Lowest level of a decomino with attractive walls

· · · A ·
· · · B C
· · D E F
G H I J ·

In the union of these 10 unit squares, a particle has the energy ∫|∇ψ|² + ∮αψ², so that ∂ψ/∂n + αψ = 0 on the boundary. Here α = −0.5 on every wall. Bound the lowest eigenvalue λ, in the continuum. How does λ respond to a change of one wall?

Bounds are rounded outwards (lower ones down, upper ones up). Gaps come from the printed bounds.

A constant ψ gives λ ≤ (−0.5×18)/10 = −9/10. Along a straight run of squares, the energy per unit probability is at least the lowest level of an interval with the same length and end coefficients.

direction | runs | length | α at the ends | level ≥
along x | A | 1 | −0.5, −0.5 | −1.0892
along x | BC | 2 | −0.5, −0.5 | −0.5956
along x | DEF | 3 | −0.5, −0.5 | −0.4358
along x | GHIJ | 4 | −0.5, −0.5 | −0.3599
along y | ABEJ | 4 | −0.5, −0.5 | −0.3599
along y | CF, DI | 2 | −0.5, −0.5 | −0.5956
along y | G, H | 1 | −0.5, −0.5 | −1.0892

No square's two runs are cheaper than A's, so slicing gives λ ≥ −1.4491.

From above, try a piecewise bilinear ψ with these corner values:

 ·  ·  ·  4  4  ·
 ·  ·  ·  2  2  2
 ·  ·  4  2  1  2
17 10  4  2  2  2
17 10  5  3  3  ·

Summed over A to J, ∫|∇ψ|² = (24 + 4 + 4 + 24 + 4 + 4 + 294 + 184 + 30 + 6)/6 = 289/3 and ∫ψ² = (336 + 112 + 112 + 336 + 112 + 112 + 6708 + 1984 + 456 + 228)/36 = 2624/9. The integral of ψ² is 2651/3 where α = −0.5. So λ ≤ −6219/5248 ≤ −1.185.

Hersch's method gives each shared edge its own number p, and adds p∫ψ² over that edge to the energy on one side and −p∫ψ² on the other, which changes nothing in total. Each square then separates into intervals with these Robin coefficients at their ends (α at walls), and λ is at least the lowest square's level. The table gives each interval's two coefficients and its ground state, with rounded constants and coordinates measured within the square, and adds up the exact levels, each rounded down.

square | x ends: ground state | y ends: ground state | level ≥
A | (−0.5, −0.5): cosh(1.04x − 0.52) | (0.594, −0.5): sinh(0.444y + 0.97) | −1.0892 − 0.1970 = −1.2862
B | (−0.5, 0.117): cosh(0.710(1−x) + 0.17) | (−0.061, −0.594): cosh(0.884y − 0.069) | −0.5038 − 0.7811 = −1.2849
C | (−0.117, −0.5): cosh(0.834x − 0.14) | (0.006, −0.5): cosh(0.769y + 0.0078) | −0.6953 − 0.5907 = −1.2860
D | (−0.5, 0.636): sinh(0.417(1−x) + 0.79) | (−0.519, −0.5): cosh(1.05(1−y) − 0.52) | −0.1742 − 1.1119 = −1.2861
E | (−0.636, 0.106): cosh(0.848(1−x) + 0.13) | (−0.514, 0.061): cosh(0.753(1−y) + 0.081) | −0.7187 − 0.5669 = −1.2856
F | (−0.106, −0.5): cosh(0.828x − 0.13) | (−0.5, −0.006): cosh(0.775(1−y) − 0.0077) | −0.6856 − 0.6005 = −1.2861
G | (−0.5, 0.594): sinh(0.444(1−x) + 0.97) | (−0.5, −0.5): cosh(1.04y − 0.52) | −0.1970 − 1.0892 = −1.2862
H | (−0.594, 0.927): sinh(0.443(1−x) + 0.52) | (−0.5, −0.5): cosh(1.04y − 0.52) | −0.1962 − 1.0892 = −1.2854
I | (−0.927, 0.461): cosh(1.02(1−x) + 0.49) | (−0.5, 0.519): sinh(0.489(1−y) + 1.8) | −1.0455 − 0.2391 = −1.2846
J | (−0.461, −0.5): cosh(1.02x − 0.49) | (−0.5, 0.514): sinh(0.492(1−y) + 1.9) | −1.0437 − 0.2419 = −1.2856

Hence λ ≥ −1.2862, set by A and G. Subdividing tightens this. Each row below uses the optimal p on its grid for the lower bound, and Rayleigh–Ritz with piecewise biquadratic functions for the upper one. Graded parts grow as 1:3:5:… from both ends.

parts per side | numbers p | functions | lower | upper | gap/(−upper) | time
1 | 11 | 59 | −1.2859 | −1.2795 | 0.50% | 7 ms
2 equal | 62 | 197 | −1.2831 | −1.2803 | 0.22% | 20 ms
4 graded | 284 | 713 | −1.28154 | −1.28079 | 0.059% | 30 ms
8 graded | 1208 | 2705 | −1.28107 | −1.28087 | 0.016% | 90 ms
16 graded | 4976 | 10529 | −1.280936 | −1.280885 | 0.0040% | 0.4 s

With a single wall changed, the same two methods give these enclosures of λ, for seven of the twelve walls.

wall | α | lower | upper
right of J | −0.5 → 0 | −1.276 | −1.275
left of D | −0.5 → 0 | −1.269 | −1.267
right of A | −0.5 → 0 | −1.278 | −1.277
top of C | −0.5 → 0 | −1.279 | −1.278
right of CF | −0.5 → 0 | −1.278 | −1.277
bottom of F | −0.5 → 0 | −1.279 | −1.278
top of A | −0.5 → 0 | −1.278 | −1.277